Ground state of 18 particles with the inverse-cube repulsion 1/r³ in a 3D quartic trap

18 identical classical particles move in 3 dimensions, each with the energy U = ρ⁴/4 at distance ρ from the centre. Each of the 153 pairs adds v = 1/r³, with r the straight-line distance. Enclose the lowest energy E₀ over all configurations.

Bounds, including the cost of any other n, are rounded outwards (lower ones down, upper ones up). Gaps come from the printed bounds, and shares of the gap are rounded so that they add up.

The tangent in r² at r = 1.97 gives v ≥ 0.32699 − 0.050555r² (rounded outwards). As Σ_pairs r² ≤ 18 Σρ², each particle is left with U − 0.90999ρ² ≥ −0.82809, and E₀ ≥ 35.1.

The best of 600 numerical descents (point group D5h), with its particles grouped by ρ, and with distances and energies from the unrounded positions:
particles | ρ | nearest r | ΣU | Σv within
1 | 0 | 1.511 | 0 | 0
17 | 1.51 to 1.52 | 1.29 to 1.33 | 22.21 | 24.69
Pairs between rows add 4.92. The total, verified and rounded up, gives E₀ ≤ 51.82.

Let K(x, x′) = Σ_m K_m(ρ, ρ′) P_m(cos γ), with Legendre polynomials of the angle γ at the centre. If each K_m is a positive semidefinite form in a few functions of ρ, then Σ_ij K, with i = j included, is a sum of squares. Subtracting it and sharing the one-body terms among the pairs gives E₀ ≥ 153 min [v − 2K(x, x′) + W(x) + W(x′)] with W = [U − K(x, x)]/17. With functions adapted to the trial configuration above, a semidefinite program picks K at sampled positions, and the minimum is then bounded rigorously on small cells, and far out by the growth of U. Its dual, the relaxed optimum, is a pair distribution that no configuration need have. The table gives its (uncertified) particle count and mean ρ in zones cut midway between the rows above. Gaps are relative to 18a|v′(a)| = 25.2, with a = 1.29 the median nearest distance.
functions for m = 0, 1, … | relaxed optimum | lower bound | gap | seconds
3 1 1 | 0.01 at 0.34, 17.99 at 1.39 | 40.8 | 44% | 6.1
4 2 1 1 1 | 0.01 at 0.32, 17.99 at 1.4 | 48.60 | 13% | 8.4
4 3 2 2 1 1 1 | 0.88 at ≈0, 17.12 at 1.5 | 51.39 | 1.7% | 9.2
5 4 3 3 2 2 1 1 1 | 1 at 0.01, 17 at 1.51 | 51.48 | 1.3% | 11
6 4 4 3 3 2 2 2 1 1 1 0 1 | 1 at ≈0, 17 at 1.51 | 51.53 | 1.2% | 11

A harmonic costs nothing on a thin shell where its own sum vanishes. On the trial's largest row, the unrounded angles give Σ_ij P_m(cos γ) = 0, 0.03, 0, 0.09, 1.85, 3.24, 64.8, 33.84, 0.03, 14.37, 3.79, 5.16 for m = 1 to 12. Of the best kernel's gap of 0.29 (with shares from unrounded values), 51% is the trial's Σ_ij K, led by m = 5 (29%), m = 6 (12%), m = 10 (4%) and m = 4 (3%). Passing from sampled positions to whole cells loses 4%, and the rest is pairs above the minimum.

The number n of particles with ρ < 0.75 is 1 in the trial and 1 in the best kernel's relaxed optimum. Once n is fixed, pairs with two, one or no particles there can have separate minima. For n = 1 a new kernel gives 17 × 0.34993 + 136 × 0.33519 ≥ 51.53. One more kernel is made for n = 0 and one for n = 2 to 18 together (39 s in all), and each n takes the best bound from any kernel, the earlier ones included:
n | E, at least
0 | 51.94
1 | 51.53
2 | 52.36
3 | 53.28
4 to 18 | 54.15
Every ground state thus has n = 1, and any other n costs at least 0.12 more. In all, 51.53 ≤ E₀ ≤ 51.82, a gap of 1.2% against the tangent's 66%.